Casimir bounds for Ni₃Cu as a centred triangle

Site 1 is Cu²⁺ (s = 1/2); sites 2, 3, 4 are Ni²⁺ (s = 1). H = Σ J Sᵢ·Sⱼ over 6 bonds (model values, cm⁻¹):
J = 40 on 1–2, 1–3, 1–4
J = 12 on 2–3, 2–4, 3–4
Bound E₀, the lowest of its 54 energies, by splitting H into solvable pieces.

Bounds are rounded outwards (lower ones down, upper ones up). Gaps come from the printed bounds.

If H is a sum of pieces, E₀ is at least the sum of their lowest eigenvalues. S(A) sums the spins on the sites A, so S(A)² = Σ s(s+1) + 2Σ Sᵢ·Sⱼ. Two such spins of sizes a and b, coupled to c (written a ⊗ b → c), have S(A)·S(B) = [c(c+1) − a(a+1) − b(b+1)]/2. Images are under the 6 symmetries generated by (3 4) and (2 3).

Minimizing each bond, E₀ ≥ −3×40×(1/2)×(1 + 1) − 3×12×1×(1 + 1) = −192. That would need S₂·S(1,3,4) = −1 − 2×2 = −5, below its minimum −3.5.

A star is a site with some of its neighbours. A linear program shares the couplings among stars:
  34 S₁·S(2,3,4) ≥ −34×(1/2)×(3 + 1) = −68
  6 S₂·S(1,3,4) ≥ −6×1×(5/2 + 1) = −21; likewise S₃·S(1,2,4) and S₄·S(1,2,3)
Pairs in several pieces get their full J: 34 + 6 = 40 on 1–2; 2×6 = 12 on 2–3 (and pairs equivalent by symmetry). So E₀ ≥ −68 − 3×21 = −131. No weights do better: ⟨Sᵢ·Sⱼ⟩ = −2/3 on 1–2, 1–3, 1–4; −17/12 on 2–3, 2–4, 3–4 obeys all such inequalities at this energy. But it makes S(1,2,3,4)² = 6.75 + 2×(−3×2/3 − 3×17/12) = −5.75, below its minimum 0.75.

Adding triangles and tetrahedra:
  28 S₁·S(2,3,4) ≥ −28×(1/2)×(3 + 1) = −56
  6 S(1,2,3,4)² ≥ 6×(1/2)×(3/2) = 4.5
Pairs in several pieces get their full J: 28 + 12 = 40 on 1–2. Subtract the squares' s(s+1) terms, 6×0.75 + 18×2 = 40.5. So E₀ ≥ −56 + 4.5 − 40.5 = −92. Bicliques such as S(1,2)·S(3,4) gain nothing.

S(A)², S(B)² and S(A)·S(B) commute, so mixed pieces are solvable too, bonded or not:
  40 S₁·S(2,3,4) + 6 S(2,3,4)² is least at 1/2 ⊗ 1 → 1/2: 40×(−1) + 6×2 = −28
Subtract the squares' s(s+1) terms, 18×2 = 36. So E₀ ≥ −28 − 36 = −64.

Any state's mean energy bounds E₀ from above. A collinear state with 2, 3 down frustrates 1–4, 2–3 and gives −2×20 − 2×12 + 12 + 20 = −32. In a coupled state Sᵢ acts as gᵢS(A) (projection theorem), with g = 1 at first. Joining A to B adds the energy K times the product S(A)·S(B), where K = Σ J gᵢgⱼ over the bonds between them:
  Align S(1,4) to 3/2: g = 1/3 for s = 1/2 and 2/3 for s = 1, inner bonds 40×0.5 = 20.
  Align S(2,3) to 2: g = 1/2, inner bonds 12×1 = 12.
  S(1,4) with S(2,3), 3/2 ⊗ 2 → 1/2: product (0.75 − 3.75 − 6)/2 = −4.5, K = 2×40×(1/3)×(1/2) + 2×12×(1/2)×(2/3) = 64/3, energy −96.
So E₀ ≤ 20 + 12 − 96 = −64, with S = 1/2.

method | certified E₀ | relative gap to −64.000
6 bonds | ≥ −192.000 | 200%
+ 16 stars | ≥ −131.000 | 105%
+ 5 triangles and tetrahedra | ≥ −92.000 | 44%
+ 3 bicliques | ≥ −92.000 | 44%
1 piece as above | ≥ −64.000 | 0
SDP, ⟨O†O⟩ ≥ 0 for O linear in the spins (2 moments, <0.1 s) | ≥ −86.001 | 34%
SDP, O quadratic (6 moments, <0.1 s) | ≥ −64.167 | 0.26%
collinear | ≤ −32.000 | 50%
coupled | ≤ −64.000 | 0

The bounds meet: E₀ = −64 cm⁻¹ exactly, and the coupled state minimizes every piece of the last split at once.